Do 2sσ and 3dσ cross in FO¹⁶⁺?

An electron in ℝ³ has H = −½Δ − 9/r_A − 8/r_B in atomic units, with A and B fixed R apart. In ξ = (r_A+r_B)/R and η = (r_B−r_A)/R, the level 2sσ has axial angular momentum m = 0, one node in ξ and no node in η, and 3dσ has m = 0, no node in ξ and 2 nodes in η (the names are those of the united atom). Are their energies E(R) ever equal?

Bounds are rounded outwards (lower ones down, upper ones up). The column "apart by at least" and the percentage come from the printed bounds.

2sσ starts from charge 17's 2s as −289/8 + 1734R². At large R, 2sσ becomes A's n = 2 parabolic state with n₁ = 1, n₂ = 0, at −81/8. There it is about −81/8 − 8/R + 8/(3R²).
3dσ starts from charge 17's 3d as −289/18 − 14.68R². 1sσ, 2pσ and 3dσ never cross, so at large R they end at −81/2 (n = 1 on A), −32 (n = 1 on B) and −81/8 (n = 2 on A), 3dσ with parabolic numbers n₁ = 0, n₂ = 1. There it is about −81/8 − 8/R − 8/(3R²).
These series put 2sσ lower at small R and 3dσ lower at large R.

With E = −2p²/R², 2r_Ar_B(H−E) is the sum of X = −∂(ξ²−1)∂ + p²(ξ²−1) − 17Rξ on ξ > 1 and Y = −∂(1−η²)∂ + p²(1−η²) − Rη on |η| < 1. 2sσ pairs X's second eigenvalue α with Y's lowest β, and 3dσ the lowest with the third. As α + β grows with p and vanishes at the level, a level is above a trial energy exactly when its α + β > 0 there. On Laguerre and Legendre series, X and Y are diagonal plus a sum of squares. Dropping the squares beyond a cut gives exact floors under α and β, and zeroing the coefficients beyond it gives ceilings.
At R = 0.4 and p = 1.3, 2sσ has α ≤ −1.4 and β ≤ 1.1, so α + β ≤ −0.3; 3dσ has α ≥ −6.5 and β ≥ 6.8, so α + β ≥ 0.3. So 2sσ < −2(1.3/0.4)² < 3dσ.
At R = 0.6 and p = 1.9, 2sσ has α ≥ −1.7 and β ≥ 2.0, so α + β ≥ 0.3; 3dσ has α ≤ −8.5 and β ≤ 7.9, so α + β ≤ −0.6. So 3dσ < −2(1.9/0.6)² < 2sσ.
Hence they cross between 0.4 and 0.6. At 0.6, cuts at N Laguerre and L Legendre terms give:
N | L | 3dσ | 2sσ | apart by at least | time
3 | 4 | [−27.7, −21.9] | [−19.4, −19.2] | 2.5 | 5 ms
3 | 6 | [−22.23, −22.19] | [−19.25, −19.24] | 2.94 | 5 ms

Bisecting [0.4, 0.6], with cuts that enclose each level to 1/30 of their difference before rounding:
R | 2sσ | 3dσ | lower | N, L (each the larger of the two levels')
0.5 | [−20.55, −20.53] | [−21.11, −21.08] | 3dσ | 3, 5
0.45 | [−21.4, −21.3] | [−20.3, −20.2] | 2sσ | 3, 5
0.48 | [−20.836, −20.835] | [−20.785, −20.784] | 2sσ | 4, 7
0.49 | [−20.69, −20.68] | [−20.95, −20.93] | 3dσ | 3, 6
0.485 | [−20.76, −20.75] | [−20.87, −20.86] | 3dσ | 4, 7
0.482 | [−20.805, −20.804] | [−20.817, −20.816] | 3dσ | 4, 7
0.481 | [−20.821, −20.819] | [−20.801, −20.800] | 2sσ | 4, 7
A crossing lies in [0.481, 0.482], a range of 0.21%. The product RE falls as R grows, by the virial theorem, so the energy there is between 0.482×(−20.805)/0.481 ≥ −20.849 and 0.481×(−20.819)/0.482 ≤ −20.775, using long cuts for 2sσ's floor at 0.482 and its ceiling at 0.481.

There, uncertified, 2sσ has kinetic energy 13.5, ⟨ξ⟩ = 1.91 and ⟨η⟩ = 0.26 in its eigenfunctions of X and Y, and 3dσ has 28.4, 1.57 and −0.01, so the slopes differ by 14.9/0.481 ≈ 31. Both have m = 0, yet the non-crossing rule fails, because α is a further conserved quantity: about −1.45 for 2sσ and −7.22 for 3dσ.

Since RE falls, on a stretch [x, y] the difference 2sσ − 3dσ is at least (y × 2sσ's floor at y − x × 3dσ's ceiling at x)/y:
on [0.85, 1.2], (0.85×22.1 − 1.2×15.4)/1.2 ≥ 0.254;
on [0.66, 0.85], (0.66×22.5 − 0.85×17.1)/0.85 ≥ 0.370;
on [0.6, 0.66], (0.6×22.2 − 0.66×18.7)/0.66 ≥ 1.48.
That excludes a crossing from 0.6 to 1.2.